A spin-6 Bose gas with collision energies 0, 1, 2, 2, 4, 8, 8: bounds for all particle numbers

N bosons of spin f = 6 share one spatial mode, so each has 13 states. With n_F the number of pairs of total spin F = 0, 2, 4, 6, 8, 10, 12,
H = n₂ + 2 n₄ + 2 n₆ + 4 n₈ + 8 n₁₀ + 8 n₁₂.
Bound the ground-state energy E_N for every N, and the energy per pair e = lim 2E_N/N².

After allowing for any numerical error, bounds are rounded outwards (lower ones down, upper ones up), and the certificate's constant and x_F terms down. Gaps and percentages come from the printed numbers.

The energy per pair is linear in the fractions x_F of pairs with each F, and any condensate bounds it from above. In one Zeeman state the x_F are squared Clebsch–Gordan coefficients, and the energies are about 8 for |6⟩, 8 for |5⟩, 6.647 for |4⟩, 5.718 for |3⟩, 5.357 for |2⟩, 5.042 for |1⟩ and 4.887 for |0⟩. The lowest has x = (1/13, 14/143, 252/2431, 400/3553, 350/2717, 15876/96577, 30492/96577). Among all superpositions of two Zeeman states, the following have the two lowest interior minima. The state √p |6⟩ + √(1 − p) |−6⟩ has at most 8 p² + 8 (1 − p)² + 2.4453 p(1 − p), which is at most 4.612 at p = 1/2. The state √p |6⟩ + √(1 − p) |−3⟩ has at most 8 p² + 5.7179 (1 − p)² + 5.4218 p(1 − p), which is at most 4.628 at p = 0.362. Varying all 13 amplitudes gives e ≤ 4.538, with x ≈ (0, 0.01011, 0.12120, 0.31526, 0.19316, 0.03990, 0.32037).

For k = 1, …, 12, the rank-k multipole's square, N + 2 Σ R_k(F) n_F with the 6j symbol R_k(F) = 13{6 6 F; 6 6 k}, isn't negative. So G_k = Σ R_k(F) x_F ≥ −1/(N − 1), which tends to 0. Minimizing over the x_F under such conditions bounds e from below. Start from e ≥ 0 at x₀ = 1, and each time impose the violated one that gains most. Only the closest runners-up are named, and bounds come from the unrounded minima.
1. G₁ = (−42 x₀ − 39 x₂ − 32 x₄ − 21 x₆ − 6 x₈ + 13 x₁₀ + 36 x₁₂)/42 is −1 there. Imposing G₁ ≥ 0 gives e ≥ 4.210, at x₆ = 12/19 and x₁₂ = 7/19. In its place, G₃ (which was −1.0) would give 1.375, G₅ (which was −1.0) would give 1.199 and G₁₁ (which was −1.0) would give 1.000.
2. G₅ = (−5236 x₀ − 578 x₂ + 2320 x₄ − 903 x₆ − 930 x₈ + 1749 x₁₀ + 484 x₁₂)/5236 is −0.0749 there. Imposing G₅ ≥ 0 gives e ≥ 4.340, at x₄ = 21/187, x₆ = 104/209 and x₁₂ = 126/323. In its place, G₇ (which was −0.044) would give 4.299, G₈ (which was −0.21) would give 4.240 and G₄ (which was −0.092) would give 4.223.
3. G₈ = (49742 x₀ − 23902 x₂ + 17461 x₄ − 16485 x₆ + 18657 x₈ + 6193 x₁₀ + 121 x₁₂)/49742 is −0.125 there. Imposing G₈ ≥ 0 gives e ≥ 4.421, at x₀ ≈ 0.0548, x₄ ≈ 0.1723, x₆ ≈ 0.3510 and x₁₂ ≈ 0.4219. In its place, G₄ (which was −0.093) would give 4.416.
4. G₇ = (−106590 x₀ + 36822 x₂ − 6935 x₄ − 8145 x₆ + 8145 x₈ + 29425 x₁₀ + 1089 x₁₂)/106590 is −0.0885 there. Imposing G₇ ≥ 0 gives e ≥ 4.467, at x₂ ≈ 0.037, x₄ ≈ 0.125, x₆ ≈ 0.295, x₈ ≈ 0.188 and x₁₂ ≈ 0.355. In its place, G₄ (which was −0.015) would give 4.433.
All 12 now hold. As Σ x_F = 1,
x₂ + 2 x₄ + 2 x₆ + 4 x₈ + 8 x₁₀ + 8 x₁₂ ≥ 4.4674 + 3.977 G₁ + 1.142 G₅ + 0.4684 G₈ + 1.667 G₇ + 1.8502 x₀ + 1.4016 x₁₀,
so for every N, 4.4674 N(N − 1) − 7.2544 N ≤ 2E_N ≤ 4.538 N(N − 1). This certificate is rounded.

Unrounded, the best condensate has, for k ≤ 8, G₁ ≈ 3.1×10⁻⁷, G₂ ≈ 0.10, G₃ ≈ 0.29, G₄ ≈ 0.0080, G₅ ≈ 0.0069, G₆ ≈ 0.046, G₇ ≈ 0.00057, G₈ ≈ 0.011. With its energy rounded up to 4.538, the excess of 0.0706 over 4.4674 comes from the certificate's terms (multiplier times value in the unrounded state), led by 1.4016·0.0399 for x₁₀ (79%), 1.142·0.00685 for G₅ (11%) and 0.4684·0.0114 for G₈ (8%).

Any q of the bosons have at least the q-particle ground energy, so that energy per pair also bounds e. It can be taken for the plain H, or after subtracting the best multiples of the G_k.
q | levels | e ≥, plain | e ≥, with G_k | gap | time
2 | 7 | 0.000 | 4.467 | 9.0% | 2 ms
3 | 25 | 1.999 | 4.467 | 9.0% | 0.1 s
4 | 86 | 3.103 | 4.468 | 8.8% | 0.5 s
6 | 676 | 3.537 | 4.480 | 7.3% | 4 s
Gaps are shares of 485/91 − 4.538, the gain over the mean pair energy. So 4.480 ≤ e ≤ 4.538, with the lower bound from the row q = 6, whose own certificate isn't printed. With the energy capped at that upper bound, the linear program proves that the optimal condensate has x₀ ≤ 0.038 and a spin per boson, √(42 G₁), of at most 0.87.

At finite N, the bounds on E_N are:
N | ≥ (same certificate) | ≥ (linear program at this N) | ≤ (diagonalization) | ≤ (condensate)
4 | 12.2 | 16.4 | 18.7 | 27.3
5 | 26.5 | 31.0 | 35.1 | 45.4
6 | 45.2 | 50.0 | 53.1 | 68.1
8 | 96.0 | 100.9 | 109.4 | 127.1
9 | 128.1 | 133.4 | 141.1 | 163.4